Counting the levels of OLi¹⁰⁺ under −1.28 at R = 10

An electron in ℝ³ has H = −½Δ − 8/r_A − 3/r_B in atomic units, with A and B fixed 10 apart. How many states, not counting spin, lie below E = −1.28?

Intervals for energies are rounded outwards (lower ends down, upper ends up). The percentage comes from the printed numbers.

The united atom, of charge 11, has n < 55/8 there, or 1 + 4 + 9 + 16 + 25 + 36 = 91 states. The classical phase space holds 72.0. None of this is a proof.

With ξ = (r_A+r_B)/10, η = (r_B−r_A)/10 and axial angular momentum ±m, 2r_Ar_B(H + 1.28) splits into
X = −∂(ξ²−1)∂ + m²/(ξ²−1) + 64(ξ²−1) − 110ξ and Y = −∂(1−η²)∂ + m²/(1−η²) + 64(1−η²) − 50η.
Its positive prefactor keeps the number of negative directions, so each pair of eigenvalues with αᵢ + βⱼ < 0 is one level under −1.28, whose united-atom name has l = j+m and n = i+l+1. On Laguerre and Legendre series X and Y are diagonal plus squares. Dropping all squares gives αᵢ ≥ 16(2i+m+1) − m²/4 − 150.390625 and βⱼ ≥ l(l+1) − 50. Keeping the squares among the first N and L coefficients raises these floors, and setting the other coefficients to zero gives ceilings. That brackets the number of levels at each m:
N | L | m=0 | m=1 | m=2 | m=3 | m=4 | m≥5 | states | time
0 | 0 | 0–59 | 0–47 | 0–35 | 0–26 | 0–18 | 0–21 | 0–353 | 3 ms
2 | 3 | 6–53 | 5–39 | 4–29 | 2–19 | 1–11 | 0–6 | 30–261 | 30 ms
3 | 5 | 12–44 | 8–31 | 6–22 | 3–11 | 1–5 | 0–1 | 48–184 | 40 ms
4 | 7 | 17–36 | 11–23 | 7–14 | 3–6 | 1–2 | 0 | 61–126 | 40 ms
5 | 9 | 19–27 | 12–17 | 7–10 | 3–4 | 1 | 0 | 65–91 | 40 ms
6 | 12 | 20 | 12 | 7 | 3 | 1 | 0 | 66 | 60 ms

Here are the eigenvalues, each certified to a unit in its last place, and the last β with which each α has a negative sum. All of them grow with m, so the first empty m ends the list.
m = 0: α = −101.5, −79.6, −52.2, −20.6, 14.6, 53.0, …; β = −32.0, 2.3, 32.8, 58.3, 61.0, 74.8, 81.8, 94.4, 109.1, …. −101.5 pairs up to 94.4 (1sσ to 8kσ); −79.6 pairs up to 74.8 (2sσ to 7hσ); −52.2 pairs up to 32.8 (3sσ to 5dσ); −20.6 pairs up to 2.3 (4sσ, 5pσ); 14.6 pairs up to −32.0 (5sσ).
m = 1: α = −92.1, −67.1, −37.4, −3.9, 33.0, …; β = −13.9, 18.6, 46.8, 68.7, 71.7, 83.3, 94.7, …. −92.1 pairs up to 83.3 (2pπ to 7iπ); −67.1 pairs up to 46.8 (3pπ to 5fπ); −37.4 pairs up to 18.6 (4pπ, 5dπ); −3.9 pairs up to −13.9 (5pπ).
m = 2: α = −82.2, −54.4, −22.6, 12.7, …; β = 4.3, 35.0, 60.7, 77.9, 83.8, …. −82.2 pairs up to 77.9 (3dδ to 6hδ); −54.4 pairs up to 35.0 (4dδ, 5fδ); −22.6 pairs up to 4.3 (5dδ).
m = 3: α = −71.8, −41.7, −7.9, …; β = 22.8, 51.4, 74.5, …. −71.8 pairs up to 51.4 (4fφ, 5gφ); −41.7 pairs up to 22.8 (5fφ).
m = 4: α = −61.1, −28.8, …; β = 41.4, 68.0, …. −61.1 pairs up to 41.4 (5gγ).
m = 5: α = −50.2, …; β = 60.3, …. No sum is negative.
That makes exactly 20 + 2×(12 + 7 + 3 + 1) = 66 states.

The last level in is 6hδ, in [−1.345, −1.344], and the first out is 6gπ, in [−1.259, −1.258]. Phase space was 9.1% too high.

At R = 20, X's last terms become 256(ξ²−1) − 220ξ, and Y's 256(1−η²) − 100η.
m = 0: α = −194.5, −140.6, −81.9, −19.0, 47.9, 118.3, …; β = −65.9, 0.4, 62.7, 120.6, 127.6, 173.5, 179.8, 220.3, …. −194.5 pairs up to 179.8 (1sσ to 7iσ); −140.6 pairs up to 127.6 (2sσ to 6gσ); −81.9 pairs up to 62.7 (3sσ to 5dσ); −19.0 pairs up to 0.4 (4sσ, 5pσ); 47.9 pairs up to −65.9 (5sσ).
m = 1: α = −168.8, −112.4, −51.4, 13.5, 82.1, …; β = −31.8, 32.6, 92.8, 148.3, 154.9, 198.4, …. −168.8 pairs up to 154.9 (2pπ to 6hπ); −112.4 pairs up to 92.8 (3pπ to 5fπ); −51.4 pairs up to 32.6 (4pπ, 5dπ); 13.5 pairs up to −31.8 (5pπ).
m = 2: α = −142.8, −84.0, −21.0, 45.9, …; β = 2.4, 64.8, 122.8, 175.8, …. −142.8 pairs up to 122.8 (3dδ to 5gδ); −84.0 pairs up to 64.8 (4dδ, 5fδ); −21.0 pairs up to 2.4 (5dδ).
m = 3: α = −116.6, −55.5, 9.5, …; β = 36.6, 97.0, 152.7, …. −116.6 pairs up to 97.0 (4fφ, 5gφ); −55.5 pairs up to 36.6 (5fφ).
m = 4: α = −90.3, −27.0, …; β = 71.0, 129.3, …. −90.3 pairs up to 71.0 (5gγ).
m = 5: α = −63.7, …; β = 105.4, …. No sum is negative.
That makes exactly 18 + 2×(11 + 6 + 3 + 1) = 60 states. From R = 10, the list loses 6hδ, 7iπ, 7hσ and 8kσ.